Spin-3/2 Ising model on the square bilayer, with J₁, J₁′, J₂, h and D

The infinite square bilayer consists of the integer points (x, y, z) with z = 0 or 1, with metric R² = x² + y² + z². Each site has a doubled spin S = ±1 or ±3, and H = Σ J SᵢSⱼ + Σ D Sᵢ² − Σ h Sᵢ, counting each pair once, with couplings labelled by symmetry class.

class | R² | example | pairs per site
1 | 1 | (0,0,0) to (1,0,0), Δz = 0 | 2
1′ | 1 | (0,0,0) to (0,0,1), Δz = ±1 | 1/2
2 | 2 | (0,0,0) to (1,0,1), Δz = ±1 | 2

Bound the ground-state energy per site, E₀, for (J₁, J₁′, J₂, h, D) = (5, 3, 3, 103, 4), (5, 5, 1, 71, 6), (12, 7, 5, 213, 3) and (5, 2, 1, 59, 2).

With spatial averages M = ⟨S⟩, Q = ⟨S²⟩ and C = ⟨SᵢSⱼ⟩, the energy per site is E = 2J₁C₁ + (1/2)J₁′C₁′ + 2J₂C₂ − hM + DQ. An inequality that holds in every state of a small cluster can be averaged over all the cluster's symmetry images. That makes it a linear constraint on these moments in any configuration, periodic or not. Below, a, b, c, … are the values on a cluster's sites, in order, and brackets give the classes of their pairs. Each step adds a constraint that the last optimum violates, and minimizes E again. The steps were picked from a wider search, with the final certificate known.

For (5, 3, 3, 103, 4), E = −103M + 4Q + 10C₁ + (3/2)C₁′ + 6C₂. Term by term, E ≥ −925/2 at the moments (M, Q, C₁, C₁′, C₂) = (3, 1, −9, −9, −9).
On the site a (0,0,0), ⟨(a−2)²⟩ = 4 − 4M + Q ≥ 1, as the sum is odd, so L₁ = 3 − 4M + Q ≥ 0. It was −8 at the last optimum; now linear programming gives E ≥ −861/2 at (3, 9, −9, −9, −9).
On (0,0,0), (1,0,0) [in class 1], −3a − 3b + ab ≥ −9 in all 4² states, so L₂ = 9 − 6M + C₁ ≥ 0. It was −18; now E ≥ −501/2 at (3, 9, 9, −9, −9).
On (0,0,0), (1,0,1) [in class 2], −3a − 3b + ab ≥ −9 in all 4² states, so L₃ = 9 − 6M + C₂ ≥ 0. It was −18; now E ≥ −321/2 at (1, 1, −3, −9, −3).
On the right triangle a (0,0,0), b (1,0,0), c (0,0,1) [ab in class 1; ac in 1′; bc in 2], (a+2b+c−7)² ≥ 1 gives L₄ = 24 − 28M + 3Q + 2C₁ + C₁′ + 2C₂ ≥ 0. It was −22; now E ≥ −267/2 at (3, 9, 9, −3, 9).
On the sites of L₄, (a+b+c−6)² ≥ 1 gives L₅ = 35 − 36M + 3Q + 2C₁ + 2C₁′ + 2C₂ ≥ 0. It was −16; now E ≥ −261/2 at (2, 5, 3, 5, 3).
The certificate is E + 261/2 = (1/16)L₁ + (59/8)L₂ + (27/8)L₃ + (9/8)L₄ + (3/16)L₅, in which no term is negative. From above, a search of periodic cells suggests S = +3 where x + y ≡ 0 mod 2; otherwise S = +1 (4-site cell). Per cell SᵢSⱼ sums to 24 over 8, 10 over 2 and 24 over 8 pairs, which matches the optimum, so E₀ = −261/2.
Relative to the ordering energy (a uniformly random configuration’s energy minus this one’s), 20 + 261/2 = 301/2, the gap went 221%, 199%, 80%, 20%, 2.0%, 0, and dropping one constraint reopens it to 0.11% (L₁), 51% (L₂), 19% (L₃), 7.3% (L₄) or 2.0% (L₅). For general couplings the multipliers are (3h + 4D − 36J₁ − 12J₁′ − 36J₂)/16 on L₁, (4J₁ − 4J₁′ − 12J₂ + h − 4D)/8 on L₂, (4J₂ + h − 12J₁ − 4J₁′ − 4D)/8 on L₃, (12J₁ + 12J₂ − h + 4D)/8 on L₄ and (4J₁′ + h − 12J₁ − 12J₂ − 4D)/16 on L₅. Varying h alone, the proof holds for 308/3 ≤ h ≤ 112.

For (5, 5, 1, 71, 6), E = −71M + 6Q + 10C₁ + (5/2)C₁′ + 2C₂. With L₁ to L₅, E ≥ −213/2 at (0, 1, −9, −9, 0).
On the sites of L₂, (a+b−3)² ≥ 1 gives L₆ = 4 − 6M + Q + C₁ ≥ 0. It was −4; now E ≥ −189/2 at (0, 5, −9, −9, −6).
On the sites of L₂, (a+b−1)² ≥ 1 gives L₇ = −2M + Q + C₁ ≥ 0. It was −4; now E ≥ −505/6 at (1/3, 23/3, −7, −9, −7).
On (0,0,0), (0,0,1) [in class 1′], −3a − 3b + ab ≥ −9 in all 4² states, so L₈ = 9 − 6M + C₁′ ≥ 0. It was −2; now E ≥ −813/10 at (3/5, 33/5, −27/5, −27/5, −27/5).
On the square a (0,0,0), b (1,0,0), c (0,0,1), d (1,0,1) [ab, cd in 1; ac, bd in 1′; ad, bc in 2], ⟨(a+b+c+d−5)²⟩ = 25 − 40M + 4Q + 4C₁ + 4C₁′ + 4C₂ ≥ 1, so L₉ = 6 − 10M + Q + C₁ + C₁′ + C₂ ≥ 0. It was −48/5; now E ≥ −137/2 at (7/4, 5, 3/2, 3/2, 7/2).
The certificate is E + 137/2 = 4L₂ + 4L₆ + (1/2)L₈ + 2L₉. Take S = +3 where x + y + z ≡ 0 mod 2; otherwise S = −1 (4-site cell). Per cell SᵢSⱼ sums to −24 over 8, −6 over 2 and 40 over 8 pairs, and the moments are (1, 5, −3, −3, 5), so E₀ = −137/2.
Relative to the ordering energy, 30 + 137/2 = 197/2, the gap went 39%, 26%, 16%, 13%, 0, and dropping one constraint reopens it to 16% (L₂), 8.1% (L₆), 2.8% (L₈) or 13% (L₉). In this structure (0,0,1) and its periodic copies can each change at no cost, and no two share a term, so the residual entropy is at least (1/4) ln 2 per site.

For (12, 7, 5, 213, 3), E = −213M + 3Q + 24C₁ + (7/2)C₁′ + 10C₂. With L₁ to L₉, E ≥ −593/2 at (11/6, 19/3, 2, 2, 2).
On the sites of L₉, ⟨(a+b+c+d−7)²⟩ = 49 − 56M + 4Q + 4C₁ + 4C₁′ + 4C₂ ≥ 1, so L₁₀ = 12 − 14M + Q + C₁ + C₁′ + C₂ ≥ 0. It was −4/3; now E ≥ −585/2 at (13/6, 19/3, 4, 4, 4).
The certificate is E + 585/2 = 21L₂ + 7L₃ + (1/2)L₈ + 3L₁₀. Take S = −3 at (0,0,1); otherwise S = +3, with periods (1,1,0), (1,−1,0) (4-site cell). Per cell SᵢSⱼ sums to 0 over 8, 0 over 2 and 0 over 8 pairs, and the moments are (3/2, 9, 0, 0, 0), so E₀ = −585/2.
Relative to the ordering energy, 15 + 585/2 = 615/2, the gap went 1.3%, 0, and dropping one constraint reopens it to 27% (L₂), 19% (L₃), 0.65% (L₈) or 1.3% (L₁₀). The simpler choice of S = +3 everywhere has moments (3, 9, 9, 9, 9), so the certificate's nonzero term is L₁₀ = 6, and it lies 3·6 = 18 above the lower bound.

For (5, 2, 1, 59, 2), E = −59M + 2Q + 10C₁ + C₁′ + 2C₂. With L₁ to L₁₀, E ≥ −87 at (0, 9, −9, 3, −9).
On the sites of L₉, ⟨(a+b+c+d−3)²⟩ = 9 − 24M + 4Q + 4C₁ + 4C₁′ + 4C₂ ≥ 1, so L₁₁ = 2 − 6M + Q + C₁ + C₁′ + C₂ ≥ 0. It was −4; now E ≥ −83 at (0, 9, −9, 7, −9).
On the sites of L₉, ⟨(a+b+c+d−1)²⟩ = 1 − 8M + 4Q + 4C₁ + 4C₁′ + 4C₂ ≥ 1, so L₁₂ = −2M + Q + C₁ + C₁′ + C₂ ≥ 0. It was −2; now E ≥ −163/2 at (1/2, 7, −6, 6, −6).
The certificate is E + 163/2 = 8L₂ + L₃ + L₇ + (1/4)L₁₁ + (3/4)L₁₂. Take S = −3 at (0,0,0); S = −1 at (0,0,1); otherwise S = +3, with periods (1,1,0), (1,−1,0) (4-site cell). Per cell SᵢSⱼ sums to −48 over 8, 12 over 2 and −48 over 8 pairs, which matches the optimum, so E₀ = −163/2.
Relative to the ordering energy, 10 + 163/2 = 183/2, the gap went 6.0%, 1.6%, 0, and dropping one constraint reopens it to 33% (L₂), 3.3% (L₃), 2.5% (L₇), 0.27% (L₁₁) or 1.6% (L₁₂). As C₂ = −6 + L₃ − (3/2)L₁₁ + (3/2)L₁₂, any configuration within ε of E₀ has −6 − 6ε ≤ C₂ ≤ −6 + 2ε.

The searches whose results were kept took 0.1 s.